Ising model on the strained honeycomb lattice, with J₁, J₂, J₃, J₄ and J₆

The infinite strained honeycomb lattice has sites (0,0), (0,2), repeated with periods (1,3) and (−1,3), with metric R² = 4x² + y². Each site has a spin σ = ±1, and H = Σ J σᵢσⱼ, counting each pair once, with couplings labelled by symmetry class.

class | R² | example | pairs per site
1 | 4 | (0,0) to (0,2) | 1/2
2 | 5 | (1,−1) to (0,0) | 1
3 | 13 | (0,0) to (1,3) | 2
4 | 16 | (0,0) to (2,0) | 1
6 | 29 | (0,0) to (1,5) | 1

Bound the ground-state energy per site, E₀, for (J₁, J₂, J₃, J₄, J₆) = (5, 4, 1, 1, −1), (8, −6, −4, 2, 1), (10, 10, −5, 7, −10), (6, 4, 3, 2, −1) and (6, −6, −1, −3, 1).

With spatial averages C = ⟨σᵢσⱼ⟩, the energy per site is E = (1/2)J₁C₁ + J₂C₂ + 2J₃C₃ + J₄C₄ + J₆C₆. An inequality that holds in every state of a small cluster can be averaged over all the cluster's symmetry images. That makes it a linear constraint on these moments in any configuration, periodic or not. Below, a, b, c, … are the values on a cluster's sites, in order, and brackets give the classes of their pairs. Each step adds a constraint that the last optimum violates, and minimizes E again. The steps were picked from a wider search, with the final certificate known.

For (5, 4, 1, 1, −1), E = (5/2)C₁ + 4C₂ + 2C₃ + C₄ − C₆. Term by term, E ≥ −21/2 at the moments (C₁, C₂, C₃, C₄, C₆) = (−1, −1, −1, −1, 1).
On the triangle a (1,−1), b (0,0), c (0,2) [bc in class 1; ab in 2; ac in 3], ⟨(a+b+c)²⟩ = 3 + 2C₁ + 2C₂ + 2C₃ ≥ 1, as the sum is odd, so L₁ = 1 + C₁ + C₂ + C₃ ≥ 0. It was −2 at the last optimum; now linear programming gives E ≥ −13/2 at (−1, −1, 1, −1, 1).
On the triangle a (1,−1), b (0,0), c (2,0) [ab, ac in 2; bc in 4], (a+b+c)² ≥ 1 gives L₂ = 1 + 2C₂ + C₄ ≥ 0. It was −2; now E ≥ −9/2 at (−1, −1, 1, 1, 1).
On (1,−3), (0,0), (0,2) [bc in 1; ab in 3; ac in 6], (b+c−a)² ≥ 1 gives L₃ = 1 + C₁ − C₃ − C₆ ≥ 0. It was −2; now E ≥ −17/4 at (−1/2, 0, −1/2, −1, 1).
On (0,0), (2,0), (1,5) [ab in 4; ac, bc in 6], (a+b−c)² ≥ 1 gives L₄ = 1 + C₄ − 2C₆ ≥ 0. It was −2; now E ≥ −4 at (0, −1, 0, 1, 1).
The certificate is E + 4 = (9/4)L₁ + (7/8)L₂ + (1/4)L₃ + (1/8)L₄ + (1/2)(1 − C₆), in which no term is negative. From above, a search of periodic cells suggests σ = −1 only where y ≡ 0, 2, 5, 9 mod 12 (8-site cell). Per cell 2 of 4, 8 of 8, 8 of 16, 0 of 8 and 0 of 8 pairs are antiparallel, which matches the optimum, so E₀ = −4.
Relative to the ordering energy (a uniformly random configuration’s energy minus this one’s), 4, the gap went 163%, 63%, 13%, 6.3%, 0, and dropping one constraint reopens it to 113% (L₁), 31% (L₂), 13% (L₃) or 6.3% (L₄). For general couplings the multipliers are (J₁ + 4J₃)/4 on L₁, (4J₂ − J₁ − 4J₃)/8 on L₂, (J₁ − 4J₃)/4 on L₃, (J₁ − 4J₂ + 4J₃ + 8J₄)/8 on L₄ and (2J₂ − J₁ − 4J₄ − 2J₆)/2 on (1 − C₆). Varying J₆ alone, the proof holds for J₆ ≤ −1/2. Above −1/2 the structure is beaten by σ = −1 only where x + y ≡ 0 mod 4 (4-site cell), with moments (−1, 0, 0, −1, 0).

For (8, −6, −4, 2, 1), E = 4C₁ − 6C₂ − 8C₃ + 2C₄ + C₆. With L₁ to L₄, E ≥ −21 at (−1, 1, 1, −1, −1).
On the sites of L₁, (b+c−a)² ≥ 1 gives L₅ = 1 + C₁ − C₂ − C₃ ≥ 0. It was −2; now E ≥ −13 at (1, 1, 1, −1, −1).
On (0,0), (2,0), (1,3) [ac, bc in 3; ab in 4], (a+b−c)² ≥ 1 gives L₆ = 1 − 2C₃ + C₄ ≥ 0. It was −2; now E ≥ −9 at (0, 1, 0, −1, −1).
On the sites of L₂, (b+c−a)² ≥ 1 gives L₇ = 1 − 2C₂ + C₄ ≥ 0. It was −2, but (1, 1, 1, 1, −1) still reaches −9.
On the sites of L₃, (a−b+c)² ≥ 1 gives L₈ = 1 − C₁ − C₃ + C₆ ≥ 0. It was −2; now E ≥ −23/3 at (−1/3, 1/3, 1/3, −1/3, −1).
On the sites of L₄, (a+b+c)² ≥ 1 gives L₉ = 1 + C₄ + 2C₆ ≥ 0. It was −4/3; now E ≥ −15/2 at (0, 1/2, 1/2, 0, −1/2).
The certificate is E + 15/2 = (19/4)L₅ + (5/4)L₆ + (5/8)L₇ + (3/4)L₈ + (1/8)L₉. Take σ = −1 only where 3x − y ≡ 0, 4, 6, 10 mod 24 (8-site cell). Per cell 2 of 4, 2 of 8, 4 of 16, 4 of 8 and 6 of 8 pairs are antiparallel, which matches the optimum, so E₀ = −15/2.
Relative to the ordering energy, 15/2, the gap went 180%, 73%, 20%, 20%, 2.2%, 0, and dropping one constraint reopens it to 127% (L₅), 33% (L₆), 11% (L₇), 20% (L₈) or 2.2% (L₉). The simpler choice of σ = +1 everywhere has moments (1, 1, 1, 1, 1), so the certificate's nonzero term is L₉ = 4, and it lies (1/8)·4 = 1/2 above the lower bound.

For (10, 10, −5, 7, −10), E = 5C₁ + 10C₂ − 10C₃ + 7C₄ − 10C₆. With L₁ to L₉, E ≥ −18 at (1, −1, 1, 1, 1).
On the sites of L₁, (a+b−c)² ≥ 1 gives L₁₀ = 1 − C₁ + C₂ − C₃ ≥ 0. It was −2; now E ≥ −15 at (0, −1/2, 1/2, 0, 1/2).
The certificate is E + 15 = (17/4)L₂ + (13/2)L₃ + (7/4)L₄ + L₆ + (3/2)L₁₀. Take σ = −1 only where 3x − y ≡ 0, 2 mod 8 (8-site cell). Per cell 2 of 4, 6 of 8, 4 of 16, 4 of 8 and 2 of 8 pairs are antiparallel, which matches the optimum, so E₀ = −15.
Relative to the ordering energy, 15, the gap went 20%, 0, and dropping one constraint reopens it to 38% (L₂), 87% (L₃), 16% (L₄), 13% (L₆) or 20% (L₁₀). For general couplings the multipliers are (J₁ + 3J₂ + 2J₃ + 2J₄ + J₆)/8 on L₂, (J₁ + J₂ − 2J₃ − 2J₄ − J₆)/4 on L₃, (2J₃ + 2J₄ − J₁ − J₂ − 3J₆)/8 on L₄, (2J₄ + J₆ − J₂ − 2J₃)/4 on L₆ and (J₂ − J₁ − 2J₃ − 2J₄ − J₆)/4 on L₁₀. Varying J₃ alone, the proof holds for −12 ≤ J₃ ≤ −3. Below −12 the structure is beaten by σ = −1 only where y ≡ 2 mod 3 (2-site cell), with moments (−1, −1, 1, 1, −1). Above −3 it is beaten by σ = −1 only where y ≡ 0, 2, 5, 9 mod 12 (8-site cell), with moments (0, −1, 0, 1, 1).

For (6, 4, 3, 2, −1), E = 3C₁ + 4C₂ + 6C₃ + 2C₄ − C₆. With L₁ to L₁₀, E ≥ −8 at (0, 0, −1, −1, 0).
On the sites of L₆, (a+b+c)² ≥ 1 gives L₁₁ = 1 + 2C₃ + C₄ ≥ 0. It was −2; now E ≥ −6 at (1, −1, −1, 1, 1).
On the sites of L₃, (a+b−c)² ≥ 1 gives L₁₂ = 1 − C₁ + C₃ − C₆ ≥ 0. It was −2; now E ≥ −11/2 at (0, −1/2, −1/2, 0, 1/2).
The certificate is E + 11/2 = (13/4)L₁ + (3/8)L₂ + (3/8)L₄ + (5/4)L₁₁ + (1/4)L₁₂. Take σ = −1 only where 3x + 5y ≡ 0, 4, 6, 10 mod 24 (8-site cell). Per cell 2 of 4, 6 of 8, 12 of 16, 4 of 8 and 2 of 8 pairs are antiparallel, which matches the optimum, so E₀ = −11/2.
Relative to the ordering energy, 11/2, the gap went 45%, 9.1%, 0, and dropping one constraint reopens it to 118% (L₁), 9.1% (L₂), 9.1% (L₄), 45% (L₁₁) or 9.1% (L₁₂). As C₆ = 1/2 − (1/4)L₁ + (1/8)L₂ − (3/8)L₄ + (1/4)L₁₁ − (1/4)L₁₂, any configuration within ε of E₀ has 1/2 − ε ≤ C₆ ≤ 1/2 + (1/3)ε.

For (6, −6, −1, −3, 1), E = 3C₁ − 6C₂ − 2C₃ − 3C₄ + C₆. With L₁ to L₁₂, E ≥ −11 at (−1, 1, −1, 1, −1).
On the sites of L₃, (a+b+c)² ≥ 1 gives L₁₃ = 1 + C₁ + C₃ + C₆ ≥ 0. It was −2; now E ≥ −10 at (0, 1, 0, 1, −1).
The certificate is E + 10 = (5/2)L₅ + (1/2)L₁₃ + (7/2)(1 − C₂) + 3(1 − C₄) + (1/2)(1 + C₆). Take σ = −1 only where y ≡ 0, 2, 3, 11 mod 12 (8-site cell). Per cell 2 of 4, 0 of 8, 8 of 16, 0 of 8 and 8 of 8 pairs are antiparallel, which matches the optimum, so E₀ = −10.
Relative to the ordering energy, 10, the gap went 10%, 0, and dropping one constraint reopens it to 50% (L₅) or 10% (L₁₃). The simpler choice of σ = −1 only where y ≡ 0, 5 mod 6 (4-site cell) has moments (−1, 1, −1, 1, 1), so the certificate's nonzero term is 1 + C₆ = 2, and it lies (1/2)·2 = 1 above the lower bound.

The searches whose results were kept took 0.3 s.